Sharing the kinetic energy among the terms of the potential 10r + r⁶

In the continuum in three dimensions, H = −∇² + V(r) (ħ = 1, mass ½), with V(r) = 10r + r⁶. Bound the lowest level E for ℓ = 1, ℓ = 3 and ℓ = 5 by splitting H into two one-term problems. Errors, in brackets, are relative to the kinetic energy.

Bounds are rounded outwards (lower ones down, upper ones up), and the scaled levels ε are rounded down. Errors come from the printed numbers.

Give each term a share x of T = −∇². The lowest level of a sum is at least the sum of the lowest levels, which by scaling are 10^(2/3) x^(1/3) ε for 10r and x^(3/4) ε for r⁶. Each ε is the level for coefficients of unit size. It depends on λ, where the centrifugal term is (λ² − ¼)/r². Validated node counts bound ε from below. The best shares make ⟨T⟩ equal in the pieces' own ground states. Next, λ²/r² can have its own shares y, so that a piece's kinetic part is proportional to x(−d²/dr² − 1/(4r²)) + yλ²/r², and its own λ is λ√(y/x). The best y make the pieces agree on ⟨1/r²⟩ too. Moments are uncertified, as is a piece's slack, which is its energy in the true state minus its lowest level. Errors are measured from the middle of the true level's interval.

For ℓ = 1, λ = 1.5, and the true level has 17.5621 < E < 17.5622, ⟨T⟩ ≈ 7.83 and ⟨1/r²⟩ ≈ 2.03. With ε = 3.36125 and 8.46549, equal shares give 12.383 + 5.034, or E ≥ 17.41 (1.9%), and ⟨T⟩ ≈ 8.26 and 7.55. Shares 0.55 and 0.45 give 12.783 + 4.651, or E ≥ 17.43 (1.7%), with ⟨T⟩ ≈ 7.75 and 7.75, and ⟨1/r²⟩ ≈ 2.17 and 1.84. With both kinds of share:
term | x | y | own λ | ε | level | ⟨1/r²⟩ | share of slack
10r | 0.43 | 0.625 | 1.8084 | 3.64603 | 12.7735 | 2.04 | 61%
r⁶ | 0.57 | 0.375 | 1.2167 | 7.21321 | 4.7319 | 2.04 | 39%
This sums to E ≥ 17.505 (0.73%), so y removes 57% of the error. The radial function r exp(−½(r/b)²) has ⟨H⟩ ≈ 2.5/b² + 15.0451b + 39.375b⁶. At b = 0.562 that is 7.9153 + 8.4553 + 1.2406, so E ≤ 17.612 (0.64%). The radial function r exp(−½(r/b)^2.2) has ⟨H⟩ ≈ 3.02301/b² + 13.75324b + 20.9058b⁶. At b = 0.621 that is 7.8389 + 8.5408 + 1.1990, so E ≤ 17.579 (0.22%).

For ℓ = 3, λ = 3.5, and the true level has 30.3514 < E < 30.3515, ⟨T⟩ ≈ 15.8 and ⟨1/r²⟩ ≈ 0.966. With ε = 5.05092 and 18.9027, equal shares give 18.608 + 11.240, or E ≥ 29.84 (3.2%), and ⟨T⟩ ≈ 12.4 and 16.9. Shares 0.349 and 0.651 give 16.506 + 13.700, or E ≥ 30.20 (0.96%), with ⟨T⟩ ≈ 15.8 and 15.8, and ⟨1/r²⟩ ≈ 1.03 and 0.931. With both kinds of share:
term | x | y | own λ | ε | level | ⟨1/r²⟩
10r | 0.22 | 0.394 | 4.6839 | 5.92591 | 16.6046 | 0.967
r⁶ | 0.78 | 0.606 | 3.0850 | 16.525 | 13.7155 | 0.966
This sums to E ≥ 30.320 (0.20%), so y removes 79% of the error. The radial function r³ exp(−½(r/b)^2.4) has ⟨H⟩ ≈ 6.897402/b² + 16.78967b + 41.7955b⁶. At b = 0.66 that is 15.83426 + 11.08118 + 3.45456, so E ≤ 30.370 (0.12%).

For ℓ = 5, λ = 5.5, and the true level has 44.6884 < E < 44.6885, ⟨T⟩ ≈ 25.6 and ⟨1/r²⟩ ≈ 0.689. With ε = 6.49301 and 31.7192, equal shares give 23.92 + 18.86, or E ≥ 42.7 (7.8%), and ⟨T⟩ ≈ 15.9 and 28.3. Shares 0.247 and 0.753 give 18.909 + 25.640, or E ≥ 44.54 (0.58%), with ⟨T⟩ ≈ 25.5 and 25.5, and ⟨1/r²⟩ ≈ 0.728 and 0.677. With both kinds of share:
term | x | y | own λ | ε | level | ⟨1/r²⟩
10r | 0.13 | 0.274 | 7.9848 | 8.08742 | 19.0162 | 0.690
r⁶ | 0.87 | 0.726 | 5.0243 | 28.4779 | 25.6535 | 0.690
This sums to E ≥ 44.669 (0.076%), so y removes 87% of the error. The radial function r⁵ exp(−½(r/b)^2.6) has ⟨H⟩ ≈ 12.5868/b² + 18.134b + 53.7635b⁶. At b = 0.701 that is 25.6141 + 12.7119 + 6.3796, so E ≤ 44.706 (0.069%).